A sum of squares for a Heisenberg magnet on a graph of eight sites and 14 bonds

Site i has spin sᵢ and spin vector Sᵢ (ħ = 1). Enclose the lowest eigenvalue E₀ of
  (a) H = S₁·S₂ + S₁·S₃ + S₁·S₄ + S₂·S₃ + S₂·S₅ + S₃·S₄ + S₃·S₅ + S₄·S₆ + S₄·S₇ + S₄·S₈ + S₅·S₆ + S₅·S₇ + S₅·S₈ + S₇·S₈, with all spins 1/2
  (b) H = S₁·S₂ + 2S₁·S₃ + S₁·S₄ + 2S₂·S₃ + S₂·S₅ + 3S₃·S₄ + 3S₃·S₅ + 2S₄·S₆ + S₄·S₇ + S₄·S₈ + 2S₅·S₆ + S₅·S₇ + S₅·S₈ + 2S₇·S₈, with all spins 1/2

Bounds are rounded outwards (lower ones down, upper ones up). Percentages come from the rounded numbers as printed.

(a) The aim is to write the energy as a constant plus squares A†A, whose means cannot be negative. Write [i j] for 4Sᵢ·Sⱼ. For spins ½, [i j]² = 3 − 2[i j] and [i j][j k] + [j k][i j] = 2[i k]. H is unchanged by the site permutations (7 8) and (1 2)(4 5). Average the ground state over the group that these generate, and write ≃ between operators that then have equal means. Let K = 4H ≃ [1 2] + 2[1 3] + 2[1 4] + 2[3 4] + 2[4 6] + 4[4 7] + [7 8], and take
  A₁ = 3[1 6] + 2[2 6] + 3[3 6] − 2[6 7] − 2[6 8]
    A₁² = 90 − 18[1 6] + 12[1 2] + 18[1 3] − 12[1 7] − 12[1 8] − 8[2 6] + 12[2 3] − 8[2 7] − 8[2 8] − 18[3 6] − 12[3 7] − 12[3 8] − 8[6 7] + 8[7 8] − 8[6 8] ≃ 90 − 26[1 6] + 12[1 2] + 30[1 3] − 40[1 7] − 18[3 6] − 24[3 7] − 16[6 7] + 8[7 8]
  A₂ = 6 − [1 4] − 4[2 4] − 3[4 5]
    A₂² = 114 − 14[1 4] − 80[2 4] − 54[4 5] + 8[1 2] + 6[1 5] + 24[2 5] ≃ 114 + 10[1 4] − 74[1 5] − 54[4 5] + 8[1 2]
  A₃ = 10 + 2[1 5] + 3[2 5] + 3[3 5] + 3[4 5] + 3[5 6] + 2[5 7] + 2[5 8]
    A₃² = 244 + 32[1 5] + 42[2 5] + 42[3 5] + 42[4 5] + 42[5 6] + 32[5 7] + 32[5 8] + 12[1 2] + 12[1 3] + 12[1 4] + 12[1 6] + 8[1 7] + 8[1 8] + 18[2 3] + 18[2 4] + 18[2 6] + 12[2 7] + 12[2 8] + 18[3 4] + 18[3 6] + 12[3 7] + 12[3 8] + 18[4 6] + 12[4 7] + 12[4 8] + 12[6 7] + 12[6 8] + 8[7 8] ≃ 244 + 50[1 5] + 54[1 4] + 60[3 4] + 42[4 5] + 60[4 6] + 88[4 7] + 12[1 2] + 30[1 3] + 30[1 6] + 40[1 7] + 18[3 6] + 24[3 7] + 24[6 7] + 8[7 8]
  A₄ = 3 + [5 7] + [5 8] + [7 8]
    A₄² = 18 + 6[5 7] + 6[5 8] + 6[7 8] ≃ 18 + 12[4 7] + 6[7 8]
Let W = 3A₁² + 2A₂² + 3A₃² + 8A₄², and compare it with the energy term by term:
operator | coefficient in W | in 90K
[1 2] | 3·12 + 2·8 + 3·12 = 88 | 90
[1 3] | 3·30 + 3·30 = 180 | 180
[1 4] | 2·10 + 3·54 = 182 | 180
[3 4] | 3·60 = 180 | 180
[4 6] | 3·60 = 180 | 180
[4 7] | 3·88 + 8·12 = 360 | 360
[7 8] | 3·8 + 3·8 + 8·6 = 96 | 90
[1 6] | 3·(−26) + 3·30 = 12 | 0
[1 7] | 3·(−40) + 3·40 = 0 | 0
[3 6] | 3·(−18) + 3·18 = 0 | 0
[3 7] | 3·(−24) + 3·24 = 0 | 0
[6 7] | 3·(−16) + 3·24 = 24 | 0
[1 5] | 2·(−74) + 3·50 = 2 | 0
[4 5] | 2·(−54) + 3·42 = 18 | 0
1 | 3·90 + 2·114 + 3·244 + 8·18 = 1374 | 0
So 90K ≃ W − 1374 + 2[1 2] − 2[1 4] − 6[7 8] − 12[1 6] − 24[6 7] − 2[1 5] − 18[4 5]. As ⟨W⟩ ≥ 0 and each bracket is −3 or 1, 4E₀ ≥ (−1374 − 6 − 2 − 6 − 12 − 24 − 2 − 18)/90 = −722/45 ≥ −16.0445.

For an upper bound, take 3a + 2b + c, where a = (1,2)(3,4)(5,6)(7,8), b = (1,2)(3,5)(4,6)(7,8), c = (1,3)(2,6)(4,5)(7,8) are products of singlets (↑↓ − ↓↑)/√2. Between two of them, Sᵢ·Sⱼ is −3/4 or 3/4 times the overlap if their bonds link i to j in an odd or even number of steps, and otherwise 0. So
  ⟨a|H|a⟩ = (3/4)(−1 − 1 − 1 − 1) = −3
  ⟨a|b⟩ = 1/2, ⟨a|H|b⟩ = (3/8)(−1 − 1 − 1 − 1 − 1 − 1) = −9/4
  ⟨a|c⟩ = −1/4, ⟨a|H|c⟩ = (−3/16)(−1 − 1 + 1 + 1 + 1 − 1 + 1 + 1 − 1 − 1) = 0
  ⟨b|H|b⟩ = (3/4)(−1 − 1 − 1 − 1) = −3
  ⟨b|c⟩ = 1/4, ⟨b|H|c⟩ = (3/16)(−1 − 1 − 1 + 1 − 1 + 1 − 1 − 1 + 1 − 1) = −3/4
  ⟨c|H|c⟩ = (3/4)(−1 − 1) = −3/2
and ⟨H⟩ = [9·(−3) + 12·(−9/4) + 4·(−3) + 4·(−3/4) − 3/2]/[9 + 12·(1/2) + 6·(−1/4) + 4 + 4·(1/4) + 1] = −47/13 ≤ −3.6153.

Hence −4.0112 ≤ E₀ ≤ −3.6153, a gap of 11% of the trial energy's depth below the spectrum's mean (at 0). Numerically (uncertified) E₀ ≈ −3.6180, so the lower bound has over 99% of the slack.

(b) Average as before. Let K = 4H ≃ [1 2] + 4[1 3] + 2[1 4] + 6[3 4] + 4[4 6] + 4[4 7] + 2[7 8], and take
  A₁ = 11 + [2 5] + 2[3 5] + 3[5 6]
    A₁² = 163 + 20[2 5] + 36[3 5] + 48[5 6] + 4[2 3] + 6[2 6] + 12[3 6] ≃ 163 + 20[1 4] + 36[3 4] + 48[4 6] + 4[1 3] + 6[1 6] + 12[3 6]
  A₂ = 3 + [5 7] + [5 8] + [7 8]
    A₂² = 18 + 6[5 7] + 6[5 8] + 6[7 8] ≃ 18 + 12[4 7] + 6[7 8]
  A₃ = 9 + 3[1 3] + 2[2 3] + 2[3 4] + 2[3 5]
    A₃² = 144 + 36[1 3] + 28[2 3] + 28[3 4] + 28[3 5] + 12[1 2] + 12[1 4] + 12[1 5] + 8[2 4] + 8[2 5] + 8[4 5] ≃ 144 + 64[1 3] + 56[3 4] + 12[1 2] + 20[1 4] + 20[1 5] + 8[4 5]
  A₄ = 9 − 3[1 4] − 5[2 4] + 3[4 6]
    A₄² = 210 − 72[1 4] − 140[2 4] + 36[4 6] + 30[1 2] − 18[1 6] − 30[2 6] ≃ 210 − 72[1 4] − 140[1 5] + 36[4 6] + 30[1 2] − 48[1 6]
Let W = 9A₁² + 40A₂² + 7A₃² + A₄²:
operator | in W | in 120K
[1 2] | 7·12 + 30 = 114 | 120
[1 3] | 9·4 + 7·64 = 484 | 480
[1 4] | 9·20 + 7·20 − 72 = 248 | 240
[3 4] | 9·36 + 7·56 = 716 | 720
[4 6] | 9·48 + 36 = 468 | 480
[4 7] | 40·12 = 480 | 480
[7 8] | 40·6 = 240 | 240
[1 6] | 9·6 − 48 = 6 | 0
[3 6] | 9·12 = 108 | 0
[1 5] | 7·20 − 140 = 0 | 0
[4 5] | 7·8 = 56 | 0
1 | 9·163 + 40·18 + 7·144 + 210 = 3405 | 0
So 120K ≃ W − 3405 + 6[1 2] − 4[1 3] − 8[1 4] + 4[3 4] + 12[4 6] − 6[1 6] − 108[3 6] − 56[4 5]. Thus 4E₀ ≥ (−3405 − 18 − 4 − 8 − 12 − 36 − 6 − 108 − 56)/120 = −3653/120 ≥ −30.4417.

For an upper bound, take the state with
  S₄ + S₅ (spin 1) and S₃ + S₆ (spin 1) coupled to spin 0, with scalar product −2
  the singlets S₁·S₂ = S₇·S₈ = −3/4
In a group of sites at its largest spin p, Sᵢ acts as sᵢ/p times the group's spin, and an inner bond gives sᵢsⱼ. A bond between separate factors of the state gives ⟨Sᵢᶻ⟩⟨Sⱼᶻ⟩. This gives ⟨H⟩ = −3/4 + 3·(−1/2) + 3·(−1/2) + 2·(−1/2) + 2·(−1/2) + 2·(−3/4) = −29/4 = −7.25.

Hence −7.6105 ≤ E₀ ≤ −7.25, a gap of 5.0% of the trial energy's depth below the spectrum's mean (at 0). Numerically E₀ ≈ −7.3116, so the lower bound has 83% of the slack.